Is the CCSD density matrix that of any state? H₂PS⁻ with P–H1 at 2.5 Å, (6e, 6o)

The model geometry is Cs, with these bond lengths in Å: P–S 2.05; each P–H 1.47. Angles: H1–P–H2 88°, H1–P–S 107°. From there P–H1 is set to 2.5 Å, the pieces moving rigidly. H is the Coulomb Hamiltonian of 6 electrons in the 6 natural orbitals of a singlet CASSCF/def2-SVP solution, with 14 inner orbitals kept full. This finite model is defined by its integrals in double precision, and its lower bounds say nothing about the continuum.

Orbitals (main atomic weights):
1: σ(P–S); S 3p 53%, P 3p 33%
2: σ(P–H2); H2 1s 50%, P 3p 42%
3: σ(P–H1); H1 1s 61%, P 3p 31%
4: σ*(P–H1); P 3p 49%, H1 1s 37%
5: σ*(P–H2); H2 1s 36%, P 3p 33%
6: σ*(P–S); P 3p 40%, S 3p 28%, non-valence 16%

The determinant Φ with occupations |222000⟩ lies at −739.1089 hartree. E is H's lowest singlet eigenvalue, in millihartree (mEh) from there, and −E will be called the correlation energy. Which positivity conditions do the CCSD moments break, and does that take the CCSD energy below E?

Energy bounds are rounded outwards (lower ones down, upper ones up), and the Hartree–Fock, MP2, CCSD and CCSD(T) energies towards E. The bounds' gaps, and the percentages that follow, come from the printed numbers.

⟨H⟩ is linear in the one- and two-electron density matrices (the moments), so its minimum under conditions that every state obeys is a lower bound, here certified in interval arithmetic. The minimizing moments are called the optimum. With annihilators a, occupations n = a†a and their total N, ⟨B†B⟩ ≥ 0 for any linear combination B of monomials aa (D), a†a† (Q) or a†a (G). For aaa (T1) or a†aa (T2), the three-electron terms cancel in ⟨B†B + BB†⟩ ≥ 0. The moments are spin-invariant, and obey the sum rules ⟨X(N − 6)⟩ = ⟨XS_z⟩ = 0 for X = 1 or a†a.

Full CI (175 singlet functions) gives a state Ψ with the leading weights |222000⟩ 0.882, |220200⟩ 0.094, |202020⟩ 0.0062, |022002⟩ 0.0031, |022011⟩ 0.0029, |202011⟩ 0.0026. Ψ proves E ≤ −73.603 and is numerically exact, so a lower bound's gap to that is its own slack. MP2, CCSD (iterated from the CISD amplitudes) and CCSD(T) are floating-point values for the same H, on the restricted Hartree–Fock solution that Φ relaxes to. Its HOMO–LUMO gap is 0.39 hartree. In mEh from Φ, it lies at −1.690, MP2 at −43.194, CCSD at −73.382 and CCSD(T) at −73.594.

The CCSD moments are symmetrized matrix elements between its left (Λ) and right states. They obey the sum rules and give its energy, but since the two states differ, squares need not be positive. Like the optima, they are uncertified. In this selection, n with no arrow counts both spins, and S is an orbital's spin.
rounded mean of | Ψ | CCSD | DQG+T1+T2 | DQG
n₁ | 1.978 | 1.978 | 1.978 | 1.976
n₂ | 1.975 | 1.975 | 1.975 | 1.974
n₃ | 1.807 | 1.808 | 1.806 | 1.804
n₄ | 0.195 | 0.193 | 0.195 | 0.198
n₅ | 0.026 | 0.026 | 0.026 | 0.027
n₆ | 0.019 | 0.019 | 0.019 | 0.021
a†₄↑a†₄↓a₃↓a₃↑ | −0.294 | −0.293 | −0.294 | −0.295
a†₅↑a†₅↓a₂↓a₂↑ | −0.082 | −0.082 | −0.082 | −0.084
a†₆↑a†₆↓a₁↓a₁↑ | −0.058 | −0.059 | −0.058 | −0.061
S₅·S₆ | −0.005 | −0.005 | −0.005 | −0.004

An eigenvalue is the least value of a condition's mean square over B with coefficients of norm 1. For the CCSD moments:
condition | eigenvalue | its operator B
D | −0.00015 | 0.39 a₅↓a₄↑ − 0.39 a₅↑a₄↓ − 0.37 a₄↓a₄↑ − 0.37 a₆↓a₄↑ + 0.37 a₆↑a₄↓ + …
Q | −0.00006 | 0.55 a†₃↑a†₃↓ + 0.47 a†₂↑a†₃↓ − 0.47 a†₂↓a†₃↑ + 0.28 a†₁↑a†₃↓ − 0.28 a†₁↓a†₃↑ + …
G | −0.00024 | 0.41 a†₃↑a₄↑ + 0.41 a†₃↓a₄↓ − 0.30 a†₂↑a₅↑ − 0.30 a†₂↓a₅↓ − 0.24 a†₁↑a₅↑ + …
T1 | above −10⁻⁵ | –
T2 | −0.00055 | 0.51 n₄↓a₄↑ + 0.30 a†₄↓a₃↓a₃↑ − 0.25 n₃↓a₄↑ − 0.24 n₃↑a₄↑ + 0.22 n₆↓a₄↑ + …

CCSD violates D, for example on orbitals 4 [σ*(P–H1)] and 5 [σ*(P–H2)]. For B = a₅↑a₄↑, B†B = n₄↑n₅↑ has the mean 0.001270 in Ψ, but −0.000006 in CCSD.

CCSD violates Q, for example on orbitals 1 [σ(P–S)], 3 [σ(P–H1)] and 4 [σ*(P–H1)]. Take B₁ = a†₄↑a†₄↓, B₂ = a†₃↑a†₃↓ and B₃ = a†₁↑a†₃↓.
rounded mean of | Ψ | CCSD
B₁†B₁ = (1−n₄↑)(1−n₄↓) = 1 − n₄↑ − n₄↓ + n₄↑n₄↓ | 0.901287 | 0.902062
B₂†B₂ = (1−n₃↑)(1−n₃↓) = 1 − n₃↑ − n₃↓ + n₃↑n₃↓ | 0.096182 | 0.095499
B₃†B₃ = (1−n₁↑)(1−n₃↓) = 1 − n₁↑ − n₃↓ + n₁↑n₃↓ | 0.001170 | 0.000197
B₁†B₂ = a₄↓a₄↑a†₃↑a†₃↓ = a†₃↑a†₃↓a₄↓a₄↑ | −0.294000 | −0.293291
B₁†B₃ = a₄↓a₄↑a†₁↑a†₃↓ = a†₁↑a†₃↓a₄↓a₄↑ | 0.000078 | −0.000428
B₂†B₃ = −(1 − n₃↓)a†₁↑a₃↑ | −0.000246 | −0.000057
For B = 9B₁ + 28B₂ + 24B₃, the last column gives ⟨B†B⟩ = 81×0.902062 + 784×0.095499 + 576×0.000197 − 504×0.293291 − 432×0.000428 − 1344×0.000057 = −0.028458, against 0.611927 in Ψ.

The lower bounds L are:
conditions | L | gap over −E | seconds
DQ | −127.839 | 74% | 0.09
DQG | −75.642 | 2.8% | 0.1
DQG+T1 | −73.981 | 0.51% | 0.2
DQG+T1+T2 | −73.626 | 0.031% | 1.3
Each comes with an identity ⟨H⟩ − L = a sum of squares, which holds for any moments that obey the sum rules. Split by condition, the certificates found give, in mEh:
certificate | moments | D | Q | G | T1 | T2 | rounding | ⟨H⟩ − L
DQ | Ψ | 24.253 | 29.982 | – | – | – | 0.001 | 54.236
DQ | CCSD | 24.333 | 30.125 | – | – | – | −0.001 | 54.457
DQG | Ψ | 0.232 | 0.332 | 1.473 | – | – | 0.002 | 2.039
DQG | CCSD | 0.204 | 0.358 | 1.699 | – | – | −0.001 | 2.260
DQG+T1 | Ψ | 0.033 | 0.007 | 0.167 | 0.169 | – | 0.002 | 0.378
DQG+T1 | CCSD | 0.012 | 0.020 | 0.390 | 0.177 | – | 0.000 | 0.599
DQG+T1+T2 | Ψ | 0.000 | 0.000 | 0.011 | 0.001 | 0.010 | 0.001 | 0.023
DQG+T1+T2 | CCSD | 0.003 | 0.003 | 0.049 | 0.005 | 0.185 | −0.001 | 0.244

CCSD is at least 0.221 mEh above E (about 0.30% of −E), although no state has its moments. CCSD(T) is at least 0.009 mEh above E (about 0.012% of −E). MP2 is at least 30.409 mEh above E (about 41% of −E).